Bounds on the charge gap of a 12-site piece of the square lattice in the Hubbard model

The sites, with one orbital each, lie on a square grid:

 1   2   3   4
 5   6   7   8   9
    10      11  12

The 15 nearest-neighbour bonds are 1–2–3–4, 5–6–7–8–9, 11–12, 1–5, 2–6, 3–7, 4–8, 6–10, 8–11 and 9–12. The Hamiltonian is H = −t Σ hᵢⱼ + U Σ nᵢ↑nᵢ↓, where hᵢⱼ = Σσ (c†ᵢσ cⱼσ + h.c.) hops along a bond. Here t = 1 and U = 12, so energies are in units of t.

E(N) is the lowest energy of this finite lattice model with N electrons and any spin. We bound Δ = E(13) + E(11) − 2E(12).

Bounds are rounded outwards (lower ones down, upper ones up). Differences and percentages come from the printed numbers.

The one-electron levels are ±2.786, ±2.142, ±1.330, ±0.869, ±0.355 and 0 (twice), so 12 free electrons leave an open shell, with two in the two orbitals at 0. The graph is bipartite, so particle–hole symmetry gives E(13) = E(11) + 12.

energy | N = 11 | N = 12 | N = 13 | second difference
free electrons | −14.964 | −14.964 | −14.964 | 0.000
least interaction energy | 0 | 0 | 12 | 12
best determinant found (upper bounds) | −3.779 | −2.451 | 8.221 | 9.344
Lanczos vector (upper bounds) | −4.909 | −3.070 | 7.091 | 8.322

The Lanczos vectors have spins 1/2, 1 and 1/2. To prove Δ > 0, lower bounds on E(11) and E(13) must add up to more than 2×(−3.070) = −6.140. For each N we minimize ⟨H⟩ over moments for which ⟨A†B⟩ is a positive semidefinite matrix and ⟨A†(Σnᵢ − N)⟩ = 0, averaging over the symmetry (9↔11), and verify the dual solution in interval arithmetic. For N = 11 and 13 every multiplet has a member with total Sᶻ = ½, so that is fixed too. Rung 0 draws A and B from 1, cᵢσ, nᵢ, nᵢ↑nᵢ↓, cᵢ↑cᵢ↓ and the spins Sᵢ, and each later rung adds a family, all together with adjoints, spin-rotated images and i ↔ j.

rung | added | most moments | seconds | E(11) ≥ | E(12) ≥ | E(13) ≥ | Δ ≥ | Δ ≤
0 | – | 758 | 0.5 | −14.965 | −14.965 | −2.965 | −11.790 | 32.112
1 | nᵢ↓cᵢ↑ on the 12 sites | 1092 | 0.8 | −7.460 | −4.413 | 4.540 | 3.220 | 11.008
2 | Sᶻᵢcⱼ↑ + S⁻ᵢcⱼ↓ on the 15 bonds | 2712 | 12 | −6.212 | −3.629 | 5.788 | 5.716 | 9.440
3 | Sᵢ×Sⱼ on the 15 bonds | 2993 | 16 | −6.160 | −3.350 | 5.840 | 5.820 | 8.882

Rung 1 is the first to prove Δ > 0. By the last, 12 electrons are favoured over both 11 and 13 for every chemical potential between −3.070 + 6.160 = 3.090 and 5.840 + 3.070 = 8.910. Rung 3 shows that the determinants' 9.344 is too high. The last brackets on the three energies are 1.251, 0.280 and 1.251 wide, which makes that on Δ 3.062 wide, or 37% of the trial states' |Δ|.

Rung 3 gives these bounds when it is told less about the sector.

rung 3 with | E(11) ≥ | E(12) ≥ | E(13) ≥ | Δ ≥ | Δ ≤
no condition on Sᶻ | −6.178 | −3.350 | 5.822 | 5.784 | 8.882
only ⟨Σnᵢ⟩ = N | −6.178 | −3.350 | 5.822 | 5.784 | 8.882

These are some of the last rung's uncertified moments, with the symmetry-averaged trial states' in brackets.

moment | N = 11 | N = 12 | N = 13
⟨n₁⟩ | 0.935 (0.954) | 1.000 (1.000) | 1.065 (1.046)
⟨n₂⟩ | 0.900 (0.881) | 1.000 (1.000) | 1.100 (1.119)
⟨n₃⟩ | 0.896 (0.870) | 1.000 (1.000) | 1.104 (1.130)
⟨n₄⟩ | 0.929 (0.914) | 1.000 (1.000) | 1.071 (1.086)
⟨n₅⟩ | 0.933 (0.966) | 1.000 (1.000) | 1.067 (1.034)
⟨n₆⟩ | 0.880 (0.908) | 1.000 (1.000) | 1.120 (1.092)
⟨n₇⟩ | 0.893 (0.836) | 1.000 (1.000) | 1.107 (1.164)
Σ⟨nᵢ↑nᵢ↓⟩ | 0.187 (0.189) | 0.261 (0.233) | 1.187 (1.189)

Around other electron numbers, rung 2 gives:

N | E(N) ≥ | E(N) ≤ | Δ ≥ | trial Δ | Δ ≤
8 | −9.756 | −8.832 | – | – | –
9 | −8.986 | −7.741 | −2.113 | 0.100 | 2.590
10 | −7.839 | −6.550 | −2.098 | 0.450 | 3.028
11 | −6.212 | −4.909 | −1.650 | 0.198 | 2.804
12 | −3.629 | −3.070 | 5.716 | 8.322 | 9.440
13 | 5.788 | 7.091 | −1.650 | 0.198 | 2.804
14 | 16.161 | 17.450 | −2.098 | 0.450 | 3.028
15 | 27.014 | 28.259 | −2.113 | 0.100 | 2.590
16 | 38.244 | 39.168 | – | – | –